Extended Bose–Hubbard model on the nbo net at fixed chemical potential: moment bootstrap

Each site of the infinite nbo net (the face and edge centres of a cubic lattice, with square-planar bonds) holds any number of bosons, n = b†b. A site has 4 neighbours.
H = −Σ_⟨ij⟩ (b_i†b_j + h.c.) + 2 Σ_⟨ij⟩ n_i n_j + 15 Σ n_i(n_i − 1) − 16 Σ n_i.
Bound e, the lowest energy per site over all particle numbers.

Bounds and proved ranges are rounded outwards (lower ends down, upper ends up). Gaps come from the rounded bounds.

For a first lower bound, dropping (b_i − b_j)†(b_i − b_j) ≥ 0 and n_i n_j ≥ 0 from every bond leaves 15n(n − 1) − 20n on each site. For n = 0, 1, 2, … this convex function starts 0, −20, −10, 30, so e ≥ −20.

Trial states give the upper bounds −12 from mean-field theory, which has n = 1; −12.106 from a product of clusters of 4 sites. A pair gas starts from n = 1 everywhere, with energy −12. Exciting a bond to the normalized first-order correction to its two sites costs Δ = 28, with matrix element τ = 2. Let ψ be the square root of a distribution that excites disjoint bonds with weight y² each, y = 0.069. As ψ ≥ 0 and no off-diagonal element of H is positive, other hops can be dropped, and a bond that is excited with probability w adds at most w(Δ − 2τ/y). The monomer–dimer recursion gives w ≥ 0.004608. With 2 bonds per site that adds at most −0.276, so e ≤ −12.276.

The bootstrap works with the moments of a large periodic lattice's ground state, which stays a ground state when averaged over the space group, complex conjugation and the global phase. Let 1 be a neighbour of site 0, and average over the choices. Then
e = −16⟨n⟩ + 15⟨b†²b²⟩ − 4⟨b₀†b₁⟩ + 4⟨n₀n₁⟩.
Minimizing this under constraints that the ground state obeys gives a lower bound. For any operators O, the matrix ⟨O†O′⟩ is positive (positivity), and ⟨[H, O]⟩ = 0 (stationarity). As no O can lower the energy, the matrix G(O, O′) = ½⟨O†[H, O′] + O′†[H, O]⟩ is positive too (stability). For example,
G(b, b) = 16⟨n⟩ − 30⟨b†²b²⟩ + 4⟨b₀†b₁⟩ − 8⟨n₀n₁⟩
G(b†, b†) = −16 + 52⟨n⟩ + 30⟨b†²b²⟩ − 4⟨b₀†b₁⟩ + 8⟨n₀n₁⟩
G(n, n) = 4⟨b₀†b₁⟩
G(b², b²) = 2⟨b†²b²⟩ − 60⟨b†³b³⟩ + 8⟨b₀†²b₀b₁⟩ − 16⟨b₀†²b₁†b₀²b₁⟩
G(b†b², b†b²) = −14⟨b†²b²⟩ − 74⟨b†³b³⟩ − 30⟨b†⁴b⁴⟩ + 8⟨b₀†²b₀b₁⟩ − 8⟨b₀†²b₁†b₀²b₁⟩ + 4⟨b₀†³b₀²b₁⟩ − 8⟨b₀†³b₁†b₀³b₁⟩
G(b†², b†²) = −4 + 384⟨n⟩ + 358⟨b†²b²⟩ + 60⟨b†³b³⟩ − 16⟨b₀†b₁⟩ + 64⟨n₀n₁⟩ − 8⟨b₀†²b₀b₁⟩ + 16⟨b₀†²b₁†b₀²b₁⟩
G(b, b†b²) = −14⟨b†²b²⟩ − 30⟨b†³b³⟩ + 4⟨b₀†²b₀b₁⟩ − 8⟨b₀†²b₁†b₀²b₁⟩

The first rung is positivity for the operators 1, b₀², b₀³, and b, b† and n on site 0 and its 4 neighbours. Later rungs add stationarity and stability, which grow with the moments in use, and these groups of operators with their adjoints (not counting any that the first rung has):
hops (8 operators): b_i†b_j, n_j on bonds at site 0
far (24 operators): b within two steps
two-step (36 operators): b_i†b_k for two-step paths that contain site 0
cubics (42 operators): b_i, n_i b_i, n_i b_j, b_i†b_j² on the hops' bonds
pairs (17 operators): b_i², b_i b_j there
quartics (25 operators): b_i†²b_i², b_i†²b_i b_j, n_i n_j there
integers: ⟨O†(n₀ − m)(n₀ − m − 1)O′⟩ is positive, for m = 0…3 and O of degree 2 or less
Each dual certificate is checked in interval arithmetic. Its residual is controlled by a priori bounds ⟨b†ᵏbᵏ⟩ ≤ 1.7, 1.2, 0.28, 0.11, … for k = 1, 2, …, which follow from G(bᵏ, bᵏ) ≥ 0.

Each row keeps the earlier constraints. Where there was a choice, the first column shows the gap that each candidate would leave, and the best was taken. Gaps to −12.276 are relative to the size of the best trial state's retained hopping energy, which is 0.534.
gap if added | added | moments | largest matrix | e ≥ | gap | seconds (other candidates excluded)
– | first rung | 9 | 6 | −16.001 | 698% | 0.02
– | stationarity and stability | 23 | 6 | −16.001 | 698% | 0.02
hops 157%, far 698%, two-step 412%, cubics 88%, pairs 698%, quartics 698%, integers 518% | cubics | 61 | 26 | −12.748 | 88% | 0.08
hops 56%, far 72%, two-step 59%, pairs 71%, quartics 58%, integers 88% | hops | 88 | 26 | −12.577 | 56% | 0.09
far 44%, two-step 49%, pairs 48%, quartics 42%, integers 41% | integers | 138 | 26 | −12.497 | 41% | 0.2
far 26%, two-step 29%, pairs 40%, quartics 32% | far | 223 | 38 | −12.417 | 26% | 0.4
two-step 21%, pairs 26%, quartics 18% | quartics | 676 | 39 | −12.371 | 18% | 2
two-step 15%, pairs 18% | two-step | 688 | 75 | −12.354 | 15% | 3
– | pairs | 688 | 75 | −12.354 | 15% | 3
The last rung has 49 stationarity equations. Its gap is 63% without stability, 21% without quartics, 21% without cubics, 20% without far, 18% without hops, 18% without two-step, 17% without integers and still 15% without stationarity or without pairs.

Some optimal moments of the first and last rungs follow. They are uncertified, and quantities at an optimum use their unrounded values. Extremizing a moment on the last rung, with the energy held below the best trial state's, proves a range for it. A dash marks a first-rung moment that isn't in e.
moment | first rung | last rung | proved range
⟨n⟩ | 1.000 | 0.990 | 0.959 to 1.005
⟨b†²b²⟩ | 0.000 | 0.031 | 0.016 to 0.044
⟨b₀†b₁⟩ | 1.00 | 0.22 | 0.12 to 0.28
⟨n₀n₁⟩ | 1.000 | 0.970 | 0.904 to 1.004
⟨b†³b³⟩ | – | 0.0004 | −0.0001 to 0.0012
At the last optimum, G(b, b†b²)² ≤ G(b, b) G(b†b², b†b²) reads 0.210² ≤ 8.01 × 0.198. The bounds leave open whether the density is exactly 1. In all, −12.354 ≤ e ≤ −12.276.

With stationarity, stability, cubics, hops and integers added, at other chemical potentials (leaving out −31, where the solver stalled):
coefficient of Σ n | e ≥ | trial state's e | ⟨n⟩
−1 | −1.36 | −0.93 | 0.23 to 0.60
−17/2 | −5.90 | −5.16 | 0.53 to 0.97
−47/2 | −19.97 | −19.77 | 0.972 to 1.045